An acceptor in a spherical valence band under uniaxial strain

The Luttinger parameters are γ₁ = 1 and γ₂ = γ₃ = 0.35. With spin-3/2 matrices J, in effective atomic units, H = 0.9375p² − 0.35(p·J)² + J_z² − 1/r. Enclose E, the lowest level with F_z = L_z + J_z = 1/2 and even parity, in the 3D continuum.

Bounds are rounded outwards (lower ones down, upper ones up). Gaps and percentages come from the printed numbers.

The bands' inverse masses are 0.3 and 1.7. At p = 0 the states J_z = 3/2, 1/2, −1/2, −3/2 have energies 2.25, 0.25, 0.25 and 2.25, so the lowest edge is E₀ = 0.25. The kinetic energy is ½p·Gp for a 12×12 matrix G, whose symmetric choice has eigenvalues −0.4 (×4), 1.35 (×6) and 2.75 (×2). The momenta commute, so 0.7iε_abc J_c can be added to G_ab for free, which makes them 0.3 (×10) and 4.5 (×2).

The kinetic energy is at least 0.15p², and the sector's lowest Coulomb level has n = 1, so E ≥ −1/(2·0.3·1²) + 0.25 ≥ −1.4167. From above, the trial function e^(−λr) with nℓ, m, spin = 1s, 0, 1/2 has ⟨H⟩ = 0.5λ² − λ + 0.25, and λ = 1 gives E ≤ −0.25.

To prove E ≥ ε, show that H − ε has no negative eigenvalue. For a share t of the kinetic energy, write H − ε = [t(p² + λ²)/2 − 1/r] + W. The bracket is diagonal in the Sturmians, which are Coulomb functions with the common exponent λ and ⟨1/r⟩ = 1. Its entries are tλn − 1, with n = radial nodes + ℓ + 1, so only the first few are negative. W is a sum of squares ‖Xψ‖². Projecting each Xψ on a few Sturmians can only lower it, and leaves a finite matrix (Bazley–Fox).

Take t = 0.29, λ = 2.65 and ε = −0.7683, so that W = ½p·(G − 0.29)p + diag(2.0000375, 0.0000375, 0.0000375, 2.0000375). Drop the last term, which is positive. Let c₁ to c₇ be ψ's coefficients on (nℓ, m, spin) = (1s, 0, 1/2), (2s, 0, 1/2), (3s, 0, 1/2), (3d, 2, −3/2), (3d, 1, −1/2), (3d, 0, 1/2), (3d, −1, 3/2). The bracket is nonnegative on all others, and on these it gives
  −0.2315c₁² + 0.537c₂² + 1.3055c₃² + 1.3055c₄² + 1.3055c₅² + 1.3055c₆² + 1.3055c₇².
Projected on n ≤ 2, the term in p·(G − t)p adds
  0.7056(c₁ − (√3/3)c₃ + 1.138c₄ − (70√6/213)c₆ + 1.138c₇)²
  + 1.881(c₄ − 0.8539c₅ + 0.6923c₆ − 0.4861c₇)²
  + 0.03271(c₅ − 0.7269c₆ + 0.6845c₇)²
  + 0.02831(c₆ − 0.5558c₇)²
  + 0.02152(c₇)².
The sum has the diagonal 0.474, 0.537, 1.54, 4.10, 2.71, 2.71, 2.71. Eliminating c₇ down to c₁ gives the pivots 2.71, 2.08, 2.20, 3.04, 1.39, 0.537, 0.014. With no negative pivots, E ≥ −0.7683.

Now every square is projected on n ≤ N + 1 and ℓ ≤ max ℓ + 1. The upper bound is Rayleigh–Ritz's on n ≤ N, with its own λ, and both are checked in interval arithmetic.
N | max ℓ | functions | λ | t | lower | upper | gap/binding | seconds, given λ
1 | 0 | 1 | 2.6 | 0.29 | −0.75 | −0.25 | 0.68 | 0.08
2 | 1 | 2 | 2.3 | 0.29 | −0.578 | −0.25 | 0.45 | 0.2
3 | 2 | 7 | 2.3 | 0.287 | −0.512 | −0.435 | 0.11 | 0.2
5 | 4 | 21 | 2.3 | 0.28 | −0.4907 | −0.4742 | 0.023 | 0.2
7 | 5 | 39 | 2.3 | 0.27 | −0.4862 | −0.4800 | 0.0085 | 0.2
10 | 6 | 82 | 2.3 | 0.27 | −0.4837 | −0.48127 | 0.0033 | 0.2
14 | 7 | 134 | 2.3 | 0.27 | −0.48258 | −0.48176 | 0.0011 | 0.3
20 | 8 | 260 | 2.3 | 0.27 | −0.48213 | −0.481842 | 3.9e-4 | 0.5
28 | 10 | 468 | 2.3 | 0.27 | −0.48197 | −0.481856 | 1.6e-4 | 1
34 | 12 | 682 | 2.3 | 0.27 | −0.481921 | −0.481858 | 8.6e-5 | 2
The binding energy obeys 0.731858 ≤ E₀ − E ≤ 0.731921, and relative gaps use its lower end. The earlier lower bounds fall short of the best upper one by 128% (heaviest mass) and 39% (the worked projection).

Keeping only the lowest angular momenta, at N = 20 and the same λ, with t searched afresh:
max ℓ | its weight in ψ at N = 34 (uncertified) | lower | upper
0 | 0.8986 | −0.74 | −0.24
2 | 0.1001 | −0.4847 | −0.4786
4 | 0.0012 | −0.48216 | −0.48180
6 | 1.2e-5 | −0.48214 | −0.481842

The best Ritz function's moments (uncertified), with the first trial's in brackets, are ⟨1/r⟩ ≈ 1.67 (1.00), ⟨r⟩ ≈ 0.975 (1.50), ⟨p²⟩ ≈ 3.62 (1.00), ⟨J_z⟩ ≈ 0.462 (0.500) and ⟨J_z²⟩ ≈ 0.353 (0.250).

Other levels, bounded the same way:
sector | level | lower | upper | level − E ≥ | ≤
F_z = 3/2, even | 1 | 0.17160 | 0.17163 | 0.65345 | 0.65356
F_z = 3/2, odd | 1 | 0.07490 | 0.07492 | 0.55675 | 0.55685
F_z = 1/2, odd | 1 | 0.07262 | 0.07264 | 0.55447 | 0.55457

The sector's lowest level of H + gJ_z² is concave in g, and its slope is the mean ⟨J_z²⟩. So the chords between lower bounds at ±g and E ≤ −0.481858 enclose that mean.
g | lower at g | lower at −g | mean ≥ | ≤
0.3 | −0.380013 | −0.593417 | 0.339 | 0.372
0.03 | −0.471363 | −0.492574 | 0.3498 | 0.3572
0.003 | −0.480861 | −0.482982 | 0.332 | 0.375